Free energy of the Ising model with couplings of both signs on the dual bow-tie lattice with two types of bond

The infinite dual bow-tie lattice has sites A, B and C in each cell (x,y). With a bare letter meaning cell 0, the bonds of type 1 are the translates of A–B, A–B(1,0) and A–C(0,−1); those of type 2 are the translates of B–C and B–C(−1,0). Each site has a spin + or −, and δᵢⱼ is 1 for equal spins and 0 otherwise. The Boltzmann weight has a factor 6^δᵢⱼ for each bond of type 1 and (2/3)^δᵢⱼ for each bond of type 2. Up to a shift of the energy's zero, that is H = −ΣJσᵢσⱼ with βJ₁ = 0.896 and βJ₂ = −0.203. Z sums these weights on a box of N sites with free boundaries. Bound p = lim (ln Z)/N, which is −βf per site.

Bounds are rounded outwards (lower ones down, upper ones up). Gaps and percentages come from the printed numbers.

Label sublattices by y mod 2, and give the states +, − independent probabilities (128/129, 1/129) on A₀; (1/129, 128/129) on A₁; (62/63, 1/63) on B₀; (1/63, 62/63) on B₁; (1/14, 13/14) on C₀; (13/14, 1/14) on C₁. By Gibbs–Bogoliubov, p is at least any state's entropy plus its mean log weight, here 0.12807 + 0.95839 ln 6 + 0.05669 ln(2/3), so p ≥ 1.8222.

Order the sites by y, then x, then letter, and write the weight as a product of one factor W per site, which depends on that site and on a few earlier ones, its shield. Summing over the last site turns its W into a number R(shield), and so on backwards, so each site multiplies Z by between min R and max R. Moving a positive factor from some sites in one W to their translates in another leaves p unchanged, and can make R more even. Each site is numbered 0, and its shield 1, 2, … is the first k of its list, but always includes those before the semicolon, with which it interacts.
A: C(0,−1); A(−1,0), C(−1,0), C(1,−1), C(2,−1), C(3,−1), C(−2,0), C(4,−1), C(−3,0), C(5,−1), C(−4,0)
B: A, C(−1,0), A(−1,0); C(1,−1), C(2,−1), C(−2,0), C(3,−1), C(−3,0), C(4,−1), C(−4,0), C(5,−1)
C: B; A, C(1,−1), C(−1,0), C(2,−1), C(−2,0), C(3,−1), C(−3,0), C(4,−1), C(−4,0), C(5,−1)
Shield states are listed up to reversing all spins.

With nothing moved, only the sites that interact with site 0 matter.
A: W = 6^δ₀₁, and R = 6 + 1 = 7 always.
B: W = 6^(δ₀₁ + δ₀₃) · (2/3)^δ₀₂, so R(+++) = 24 + 1 = 25, R(++−) = R(+−−) = 4 + 6 = 10, R(+−+) = 36 + 2/3 = 110/3.
C: W = (2/3)^δ₀₁, and R = 2/3 + 1 = 5/3 always.
Hence 7 × 10 × 5/3 ≤ e^(3p) ≤ 7 × 110/3 × 5/3, and 1.586 ≤ p ≤ 2.020.

At k = 2, move factors from 1,3 of B to 0,2 of A.
A: W = 6^δ₀₁ · (5/2)^δ₀₂, so R(++) = 15 + 1 = 16, R(+−) = 6 + 5/2 = 17/2.
B: W = 6^(δ₀₁ + δ₀₃) · (2/3)^δ₀₂ · (2/5)^δ₁₃, so R(+++) = R(++−) = R(+−−) = 48/5 + 2/5 = 10, R(+−+) = 72/5 + 4/15 = 44/3.
C: W = (2/3)^δ₀₁, and R = 2/3 + 1 = 5/3 always.
Hence 17/2 × 10 × 5/3 ≤ e^(3p) ≤ 16 × 44/3 × 5/3, and 1.651 ≤ p ≤ 1.990.

At k = 4, move factors from 1,2 of A to 4,0 of A; 1,3 of A to 3,0 of C; 1,4 of A to 4,0 of C; 1,2 of B to 0,3 of A; 1,3 of B to 0,2 of A and 2,3 of B to 0,2 of C.
A: W = 6^δ₀₁ · 2^(δ₀₄ − δ₁₂) · (8/7)^δ₁₃ · (2/3)^δ₁₄ · (5/6)^δ₀₃ · 3^δ₀₂, so R(++++) = 248/21, R(+++−) = 68/7, R(++−+) = 221/18, R(++−−) = 59/6, R(+−++) = 208/21, R(+−+−) = 40/7 + 48/7 = 88/7, R(+−−+) = 8 + 5/3 = 29/3, R(+−−−) = 11.
B: W = 6^(δ₀₁ + δ₀₃) · (2/3)^δ₀₂ · (6/5)^(δ₁₂ + δ₂₃) · (1/3)^δ₁₃, so R(+−++) = R(+−+−) = 12 + 2/9 = 110/9, and otherwise R = 12.
C: W = (2/3)^(δ₀₁ − δ₀₄) · (7/8)^δ₀₃ · (5/6)^δ₀₂, so R(++++) = R(+−−+) = 35/48 + 1 = 83/48, R(+++−) = 35/72 + 3/2 = 143/72, R(++−+) = R(+−++) = 5/6 + 7/8 = 41/24, R(++−−) = 5/9 + 21/16 = 269/144, R(+−+−) = 7/12 + 5/4 = 11/6, R(+−−−) = 2/3 + 35/32 = 169/96.
Hence 29/3 × 12 × 41/24 ≤ e^(3p) ≤ 88/7 × 110/9 × 143/72, and 1.763 ≤ p ≤ 1.907.

Next, arbitrary moved factors are optimized for each side separately, the lower one by a local search. The upper bound is then the Markov entropy decomposition, which replaces the entropy per site by that of a site given its shield. Gaps are relative to Δ = p − 1.4539, the gain over uniformly random states, which is 0.389 at the midpoint of the best bounds.
k | shield states | p ≥ | p ≤ | gap/Δ | time
1 | 6 | 1.586 | 2.020 | 112% | 0.06 s
2 | 8 | 1.651 | 1.944 | 75% | 0.07 s
3 | 12 | 1.674 | 1.939 | 68% | 0.07 s
4 | 24 | 1.798 | 1.870 | 19% | 0.09 s
5 | 48 | 1.813 | 1.865 | 13% | 0.1 s
7 | 192 | 1.829 | 1.853 | 6.2% | 0.2 s
9 | 768 | 1.835 | 1.849 | 3.6% | 0.9 s
11 | 3,072 | 1.8381 | 1.8471 | 2.3% | 32 s

Adding C(1,−1) for A, C(1,−1) for B and C(−1,0) for C at k = 4 divides the gap by 3.7, while adding C(−1,0) for A and C(1,−1) for C at k = 3 removes 9.6% of it. The table's lower bounds first beat the product state's at k = 7. The Bethe approximation, 1.8388, is not excluded by the bounds. At k = 7, the upper bound is 2.020 with nothing moved, no better with one-site factors, 1.857 with pairs, no better with triples and 1.853 with four-site factors, as with all factors.

The local distribution that attains the k = 11 upper bound has, uncertified, ⟨δᵢⱼ⟩ = 0.902 on type 1 and ⟨δᵢⱼ⟩ = 0.231 on type 2, against 0.958 and 0.085 in the product state. With the weight (2/3)^(δᵢⱼ) changed to w^(δᵢⱼ), the bounds on p are these.
w | product state ≥ | k = 7 ≥ | k = 7 ≤
1/3 | 1.800 | 1.719 | 1.805
1/2 | 1.809 | 1.774 | 1.822
3/5 | 1.816 | 1.807 | 1.839
2/3 | 1.822 | 1.829 | 1.853
3/4 | 1.829 | 1.856 | 1.875
4/5 | 1.834 | 1.873 | 1.889
7/8 | 1.841 | 1.898 | 1.911